Local energies for the four-state quantum Potts model on two triangles that share a side

The bonds ⟨ij⟩ are 1–2, 1–3, 2–3, 2–4, 3–4. Each site has one of four colours. A bond with equal colours has energy J, and each change of one site's colour has amplitude −h. Enclose the lowest eigenvalue E₀ for
  (a) J = −1 on 2–3 and −4 elsewhere; h = 2 on sites 1, 4 and 3 elsewhere
  (b) J = 6; h = 1

Bounds are rounded outwards (lower ones down, upper ones up). Percentages come from the rounded numbers as printed.

(a) No off-diagonal element is positive, so by Perron–Frobenius some ground state is nonnegative and has every symmetry. Up to the site permutations (1 4) and (2 3), and renaming the colours, the amplitudes (with their weights) are ψ₁ on AAAA (4), ψ₂ on AAAB (24), ψ₃ on AABA (24), ψ₄ on AABB (24), ψ₅ on AABC (96), ψ₆ on ABBA (12), ψ₇ on ABBC (24), ψ₈ on ABCA (24), ψ₉ on ABCD (24). The weight w counts the configurations that share an amplitude. H is symmetric for the squared norm Σ wψ², and ⟨H⟩ = Σ wψ(Hψ)/Σ wψ². On the amplitudes, H acts as
  (Hψ)₁ = −17ψ₁ − 12ψ₂ − 18ψ₃
  (Hψ)₂ = −2ψ₁ − 13ψ₂ − 6ψ₄ − 12ψ₅ − 2ψ₆ − 4ψ₇
  (Hψ)₃ = −3ψ₁ − 14ψ₃ − 4ψ₄ − 8ψ₅ − 3ψ₆ − 6ψ₈
  (Hψ)₄ = −6ψ₂ − 4ψ₃ − 8ψ₄ − 20ψ₅
  (Hψ)₅ = −3ψ₂ − 2ψ₃ − 5ψ₄ − 14ψ₅ − 3ψ₇ − 2ψ₈ − 5ψ₉
  (Hψ)₆ = −4ψ₂ − 6ψ₃ − ψ₆ − 8ψ₇ − 12ψ₈
  (Hψ)₇ = −4ψ₂ − 12ψ₅ − 4ψ₆ − 5ψ₇ − 6ψ₉
  (Hψ)₈ = −6ψ₃ − 8ψ₅ − 6ψ₆ − 6ψ₈ − 4ψ₉
  (Hψ)₉ = −20ψ₅ − 6ψ₇ − 4ψ₈
The row sums are −47, −39, −38, −38, −34, −31, −31, −30, −30, so E₀ ≥ −47 (Gershgorin).

For any positive ψ, the lowest level is a weighted average of the entry-by-entry ratios Hψ/ψ, as the overlap of ψ with that nonnegative ground state shows. So the least ratio is a lower bound (Barta), while ⟨H⟩ is an upper bound. ψ = (6, 4, 4, 4, 3, 3, 3, 3, 3) gives Hψ = (−222, −142, −141, −132, −112, −103, −97, −96, −90), with ratios of about −37, −35.5, −35.25, −33, −37.33, −34.33, −32.33, −32, −30. The least gives E₀ ≥ −112/3 ≥ −37.3334, and ⟨H⟩ = (−5328 − 13632 − 13536 − 12672 − 32256 − 3708 − 6984 − 6912 − 6480)/(144 + 384 + 384 + 384 + 864 + 108 + 216 + 216 + 216) = −8459/243 ≤ −34.8106.

ψ = (20, 12, 12, 11, 9, 9, 8, 8, 8) gives Hψ = (−700, −420, −419, −388, −321, −289, −280, −278, −260), with ratios of about −35, −35, −34.92, −35.27, −35.67, −32.11, −35, −34.75, −32.5. The least gives E₀ ≥ −107/3 ≥ −35.6667, and ⟨H⟩ = (−56000 − 120960 − 120672 − 102432 − 277344 − 31212 − 53760 − 53376 − 49920)/(1600 + 3456 + 3456 + 2904 + 7776 + 972 + 1536 + 1536 + 1536) ≤ −34.9457.

Hence −35.6667 ≤ E₀ ≤ −34.9457, a gap of 4.0% of the trial energy's depth below the best unsymmetrized configuration (at −17). Numerically (uncertified) E₀ ≈ −34.9729, so the lower bound has 96% of the slack.

(b) Now
  (Hψ)₁ = 30ψ₁ − 6ψ₂ − 6ψ₃
  (Hψ)₂ = −ψ₁ + 16ψ₂ − 2ψ₄ − 4ψ₅ − ψ₆ − 2ψ₇
  (Hψ)₃ = −ψ₁ + 10ψ₃ − 2ψ₄ − 4ψ₅ − ψ₆ − 2ψ₈
  (Hψ)₄ = −2ψ₂ − 2ψ₃ + 12ψ₄ − 8ψ₅
  (Hψ)₅ = −ψ₂ − ψ₃ − 2ψ₄ + 2ψ₅ − ψ₇ − ψ₈ − 2ψ₉
  (Hψ)₆ = −2ψ₂ − 2ψ₃ + 6ψ₆ − 4ψ₇ − 4ψ₈
  (Hψ)₇ = −2ψ₂ − 4ψ₅ − 2ψ₆ + 4ψ₇ − 2ψ₉
  (Hψ)₈ = −2ψ₃ − 4ψ₅ − 2ψ₆ − 2ψ₈ − 2ψ₉
  (Hψ)₉ = −8ψ₅ − 2ψ₇ − 2ψ₈
The row sums are 18, 6, 0, 0, −6, −6, −6, −12, −12, so E₀ ≥ −12.

ψ = (1, 2, 2, 2, 3, 4, 3, 6, 6) gives Hψ = (6, 5, −13, −8, −23, −20, −24, −48, −42), with ratios of about 6, 2.5, −6.5, −4, −7.67, −5, −8, −8, −7. The least gives E₀ ≥ −8, and ⟨H⟩ = (24 + 240 − 624 − 384 − 6624 − 960 − 1728 − 6912 − 6048)/(4 + 96 + 96 + 96 + 864 + 192 + 216 + 864 + 864) = −5754/823 ≤ −6.9914.

ψ = (2, 3, 5, 5, 8, 9, 8, 17, 16) gives Hψ = (12, −21, −37, −20, −59, −62, −56, −126, −114), with ratios of about 6, −7, −7.4, −4, −7.375, −6.89, −7, −7.41, −7.125. The least gives E₀ ≥ −126/17 ≥ −7.4118, and ⟨H⟩ = (96 − 1512 − 4440 − 2400 − 45312 − 6696 − 10752 − 51408 − 43776)/(16 + 216 + 600 + 600 + 6144 + 972 + 1536 + 6936 + 6144) ≤ −7.1749.

Hence −7.4118 ≤ E₀ ≤ −7.1749, a gap of 3.3% of the trial energy's depth below the best unsymmetrized configuration (at 0). Numerically E₀ ≈ −7.1954, so the lower bound has 91% of the slack.